Bounds on the lowest ²B₂ and ⁴B₂ levels of Be₂Li⁸⁺ (equilateral triangle, R = 0.5 bohr)

Three electrons move in the continuum around fixed nuclei: Be(1), Be(2) and Li form an equilateral triangle of side R, where R = 0.5. In atomic units Ĥ = h₁ + h₂ + h₃ + 1/r₁₂ + 1/r₁₃ + 1/r₂₃, with h = −∇²/2 − 4/r_Be(1) − 4/r_Be(2) − 3/r_Li. Energies omit the nuclear repulsion, 2·12/0.5 + 16/0.5 = 80. The point group is C2v, with Be(1) at (0, 0.25, −0.12), Be(2) at (0, −0.25, −0.12) and Li at (0, 0, 0.31). In each of the sectors ²B₂ (transforming like y) and ⁴B₂, the levels are E₀ ≤ E₁ ≤ …, with each multiplet counted once. Enclose E₀.

Bounds are rounded outwards (lower ones and ρ down, upper ones up). Percentage gaps come from the printed numbers.

The simplest bound unites the centres. With the hydrogen-like g_A = −∇²/2 − 11/r_A, h = (4/11)g_Be(1) + (4/11)g_Be(2) + (3/11)g_Li, so dropping the repulsion and filling each g's shells gives at least −136.125 for doublets (1s² 2s) and −90.75 for quartets (1s 2s 2p). The states of h below −2.78 are counted by the eigenvalues above 1 of its Birman–Schwinger kernel. Expanding that in 1950 Sturmians, with a bound on the rest, shows that eigenvalue number 31 is at most 0.955, so there are only 30: 13×a₁ + 7×b₂ + 7×b₁ + 3×a₂. Gaussian orbitals |i⟩ approximate those, and 4×a₁ + 2×b₂ + a₂ + 2×b₁ more allow for correlation. Bounds on their residuals prove h ≥ Σ eᵢ|i⟩⟨i| − 2.78(1 − P), where P projects on all 39. These are the main ones used below, with their radius about the centre of charge, their mean inverse distance from each kind of centre (which shows where they sit) and their e:

orbital | √⟨r²⟩ | ⟨1/r_Be(1)⟩ | ⟨1/r_Li⟩ | e
1a₁ | 0.370 | 3.32 | 2.67 | −24.598
1b₂ | 0.506 | 3.15 | 1.84 | −15.969
2a₁ | 0.553 | 2.07 | 3.25 | −14.393
1b₁ | 0.670 | 1.75 | 1.68 | −11.394
3a₁ | 0.95 | 1.41 | 1.29 | −9.231
4a₁ | 0.96 | 1.38 | 1.35 | −7.250
2b₂ | 1.0 | 1.34 | 1.33 | −7.227
3b₂ | 1.2 | 1.18 | 0.97 | −6.535
1a₂ | 1.1 | 1.18 | 1.08 | −6.530
5a₁ | 1.1 | 1.13 | 1.14 | −6.421

Without repulsion a configuration has its bare energy, the sum of its e. Bazley's projection restores part of the repulsion: by Cauchy–Schwarz, 1/r₁₂ is at least the operator that is (Q r₁₂ Q)⁻¹ on a set Q of orbital pairs and 0 elsewhere. One use of it is to split Ĥ into pairs, as half the sum of hᵢ + hⱼ + 2/rᵢⱼ. Each term is then above −37.270 (³B₂) as a triplet and −44.335 (¹A₁) as a singlet. That gives (3/4)(−37.270 − 44.335) ≥ −61.204 for doublets, which have on average 3/2 pairs of each kind, and (3/2)(−37.270) ≥ −55.905 for quartets, whose three pairs are all triplets. With the three projected repulsions kept together, a state with an electron outside P is only known to lie above the other two electrons' bound plus that electron's −2.78. That is a ceiling on the bounds, at −46.713 − 2.78 = −49.493 for doublets and −38.900 − 2.78 = −41.680 for quartets. With all pairs in Q, the sectors with the lowest bounds are:

sector | lowest configuration | bare | configurations | E₀ ≥
²B₂ | (1a₁)² 1b₂ | −24.598 − 24.598 − 15.969 = −65.165 | 4938 | −58.969
²A₁ | (1a₁)² 2a₁ | −24.598 − 24.598 − 14.393 = −63.589 | 5306 | −57.646
²B₁ | (1a₁)² 1b₁ | −24.598 − 24.598 − 11.394 = −60.590 | 4938 | −55.055
²A₂ | (1a₁)² 1a₂ | −24.598 − 24.598 − 6.530 = −55.726 | 4578 | −51.211
⁴B₂ | 1a₁ 1b₂ 2a₁ | −24.598 − 15.969 − 14.393 = −54.960 | 2298 | −50.171
⁴A₂ | 1a₁ 1b₂ 1b₁ | −24.598 − 15.969 − 11.394 = −51.961 | 2213 | −47.428
⁴B₁ | 1a₁ 2a₁ 1b₁ | −24.598 − 14.393 − 11.394 = −50.385 | 2298 | −45.960
⁴A₁ | 1a₁ 2a₁ 3a₁ | −24.598 − 14.393 − 9.231 = −48.222 | 2330 | −44.409

The next bare energies in ²B₂ are (1a₁)² 2b₂ at −56.423, (1a₁)² 3b₂ at −55.731 and 1a₁ 1b₂ 2a₁ at −54.960. The next bare energies in ⁴B₂ are 1a₁ 1b₂ 3a₁ at −49.798, 1a₁ 1b₂ 4a₁ at −47.817 and 1a₁ 1b₂ 5a₁ at −46.988. With Q limited to pairs of the lowest orbitals (33 s in all), the ceiling and the first two levels' bounds are:

orbitals | ²B₂ ceiling | E₀ ≥ | E₁ ≥ | ⁴B₂ ceiling | E₀ ≥ | E₁ ≥
2 | −49.820 | −59.698 | −54.268 | −41.849 | −53.463 | −48.301
3 | −49.783 | −59.654 | −54.231 | −41.849 | −50.627 | −48.301
4 | −49.771 | −59.642 | −54.219 | −41.849 | −50.627 | −48.301
6 | −49.715 | −59.529 | −54.163 | −41.813 | −50.562 | −46.226
9 | −49.703 | −59.446 | −52.153 | −41.789 | −50.506 | −46.170
13 | −49.691 | −59.427 | −52.139 | −41.786 | −50.459 | −46.154
30 | −49.662 | −59.357 | −52.054 | −41.766 | −50.408 | −46.064
34 | −49.646 | −59.276 | −51.991 | −41.746 | −50.336 | −46.034
39 | −49.493 | −58.969 | −51.800 | −41.680 | −50.171 | −45.874

For a normalized ψ of K symmetrized correlated Gaussians, λ = ⟨Ĥ⟩ is an upper bound and r = (Ĥ − λ)ψ is the residual. If λ < ρ ≤ E₁, then (Ĥ − E₀)(Ĥ − ρ) ≥ 0, which gives Temple's E₀ ≥ λ − ‖r‖²/(ρ − λ). Even with half its kinetic energy, h is certified to stay above −33. So with T the electrons' kinetic energy and any s > 0, Ĥ + c ≥ (T + s)/2 for c = 99 + s/2. Dividing the product by Ĥ + c discounts the residual's short wavelengths, and gives the weighted bound E₀ ≥ λ − μ(ρ + c)/(ρ − λ) for a certified μ ≥ 2⟨r|(T + s)⁻¹|r⟩. Both norms are rounded up far enough to cover the rounding of λ.

²B₂ has ρ = −51.8, s = 20 and c = 109:

K | λ | ‖r‖² | μ | Temple's bound | weighted bound | seconds
4 | −58.034 | 191 | 0.948 | −88.7 | −66.733 | 0.1
8 | −58.396 | 126 | 0.492 | −77.5 | −62.663 | 0.3
16 | −58.573 | 99.7 | 0.181 | −73.3 | −60.102 | 0.9
32 | −58.639 | 55.8 | 0.0617 | −66.80 | −59.156 | 2.5
64 | −58.661 | 31.5 | 0.0190 | −63.26 | −58.820 | 10
128 | −58.6680 | 18.2 | 0.00465 | −61.32 | −58.7068 | 39
256 | −58.66958 | 9.45 | 0.00110 | −60.05 | −58.67874 | 170

In the last row ρ − λ = 6.86958, so the weighted bound subtracts 0.00110·57.2/6.86958 ≤ 0.00916.

⁴B₂ has ρ = −45.88, s = 20 and c = 109:

K | λ | ‖r‖² | μ | Temple's bound | weighted bound | seconds
4 | −49.221 | 226 | 1.31 | −116.9 | −73.971 | 0.2
8 | −49.718 | 156 | 0.596 | −90.4 | −59.520 | 0.4
16 | −49.955 | 106 | 0.217 | −76.0 | −53.317 | 1.0
32 | −50.038 | 69.0 | 0.0703 | −66.7 | −51.106 | 3.1
64 | −50.064 | 33.5 | 0.0177 | −58.08 | −50.332 | 11
128 | −50.0714 | 18.9 | 0.00446 | −54.59 | −50.1386 | 45
256 | −50.0729 | 8.67 | 0.00104 | −52.15 | −50.0886 | 190

In the last row ρ − λ = 4.1929, so the weighted bound subtracts 0.00104·63.12/4.1929 ≤ 0.0157.

Here are the lower bounds together. In brackets is each one's gap to the best upper bound, relative to the ionization energy (the ion's ground energy, from a separate trial function, less this level's upper bound: −46.557 + 58.669 = 12.112 for ²B₂) and the mean electron repulsion (4.746 for ⁴B₂).

method | ²B₂ | ⁴B₂
united centres | −136.125 (639%) | −90.75 (857%)
bare | −65.165 (54%) | −54.960 (103%)
pairs | −61.204 (21%) | −55.905 (123%)
Bazley, 39 orbitals | −58.969 (2.5%) | −50.171 (2.1%)
Temple | −60.05 (11%) | −52.15 (44%)
weighted | −58.67874 (0.076%) | −50.0886 (0.33%)
E₀ ∈ | [−58.67874, −58.66958] | [−50.0886, −50.0729]

⁴B₂ − ²B₂ is in [8.58098, 8.60584], and the first row whose bound on ⁴B₂ proves that order is "bare". Adding 80 for the centres puts ²B₂ above 21.321, at least 42.918 above separated ground-state Be²⁺ + Be³⁺ + Li³⁺ (at most −(4 − 5/16)² − 8 ≤ −21.597, by a screened 1s² trial function). Adding 80 for the centres puts ⁴B₂ above 29.911, at least 50.411 above separated ground-state Be³⁺ + Be³⁺ + Li²⁺ (−8 − 8 − 9/2 = −20.5). The lowest doublet is ²B₂, as the same methods give ²A₁ ≥ −57.646, ²B₁ ≥ −55.055 and ²A₂ ≥ −51.211. The lowest quartet is ⁴B₂, as the same methods give ⁴A₂ ≥ −47.428, ⁴B₁ ≥ −45.960 and ⁴A₁ ≥ −44.409. The last trial functions have these means, which are not bounds (Σ runs over the electrons or their pairs, and equivalent centres are averaged):

state | kinetic energy | r₁₂ | Σ1/rᵢⱼ | Σ1/r_Be(1) | Σ1/r_Li
²B₂ | 31.292 | 0.612 | 6.232 | 9.361 | 7.103
⁴B₂ | 33.907 | 0.729 | 4.746 | 8.269 | 7.525